Particular solutions in a convex pentagon

The vertices are A(1, 0), B(5, 1), C(3, 3), D(2, 3) and E(0, 1), anticlockwise. Enclose the lowest eigenvalues of the continuum −∇² with hard walls.

Bounds are rounded outwards (lower ones down, upper ones up), and the relative error ε is rounded up.

In polar coordinates about a corner, with θ = 0 on the next side and continuous across the polygon, write [ν] = J_ν(1.61r) sin νθ. If ν is a multiple of 180°/angle, this vanishes on both adjacent sides. The sum u of the terms below solves −∇²u = 1.61²u exactly, and is fitted to be small on the walls. Every fit starts from an accurate finite-element estimate of the level.

corner | angle | terms | r, θ at (2.4, 1.6) | value there
A | 120.96° | 0.96[1.488] − 5.87[2.976] − 1.91[4.464] − 1.34[5.952] | 2.126, 34.8° | −1.978
B | 59.04° | −1.98[3.049] | 2.668, 32.0° | −0.848
C | 135° | 1.2[4/3] − 4.93[8/3] + 0.62[4] − 6.28[16/3] | 1.523, 66.8° | 0.559
D | 135° | 1.62[4/3] − 4.08[8/3] + 2.78[4] − 5.67[16/3] | 1.456, 60.9° | 0.430
E | 90° | 5.85[2] − 4.05[4] | 2.474, 59.0° | 2.838

side | u at its midpoint, corner by corner | proved bound on its size along the side
AB | 1.4563 − 0.9545 − 0.5006 = 0.0012 | 0.0081
BC | −1.985 + 2.762 − 0.790 = −0.013 | 0.025
CD | −0.4425 − 0.2265 + 0.6811 = 0.0121 | 0.020
DE | 1.911 + 0.114 − 2.000 = 0.025 | 0.028
EA | 0.1691 + 0.9041 − 1.0740 = −0.0008 | 0.0090

On the disc of radius 1.2 about (2.4, 1.6), the angular mean of u is 1.001 J₀(1.61r), whose square integrates to 1.001²π×1.2²(J₀² + J₁²), with J₀ = 0.263 and J₁ = 0.580 at the rim. So ‖u‖ ≥ 1.35. Then ε = (wall maximum)√area/‖u‖ ≤ 0.028√8.5/1.35 ≤ 0.061, and Moler–Payne puts a level between 1.61²/(1 ± ε), in [2.44, 2.77]. It is λ₁, since finite elements prove λ₂ ≥ 5.04. Longer sums, with the wavenumber refitted, give:

terms | relative error ε | lower | upper | time
16 | 0.061 | 2.44 | 2.77 | 0.2 s
24 | 0.00065 | 2.5961 | 2.5996 | 0.3 s
32 | 1.1×10⁻⁵ | 2.597819 | 2.597877 | 0.3 s
40 | 1.5×10⁻⁶ | 2.5978439 | 2.5978518 | 0.4 s
48 | 6.3×10⁻⁸ | 2.59784765 | 2.59784799 | 0.4 s

With one corner left out and all 32 terms placed at the others, ε is 0.018 without D (ν = 4/3), 0.015 without C (ν = 4/3), 0.0072 without A (ν = 1.488), 4.2×10⁻⁵ without E (ν = 2) and 2.4×10⁻⁵ without B (ν = 3.049).

Higher levels are enclosed in the same way, and numbered by finite-element bounds on their neighbours.

level | the one before ≤ | the next ≥ | ε, 48 terms | enclosure
2 | 2.60 | 7.18 | 2.2×10⁻⁷ | 5.0905561 to 5.0905584
3 | 5.10 | 8.77 | 5.8×10⁻⁷ | 7.2737561 to 7.2737646
4 | 7.28 | 10.7 | 8.7×10⁻⁷ | 8.900601 to 8.900617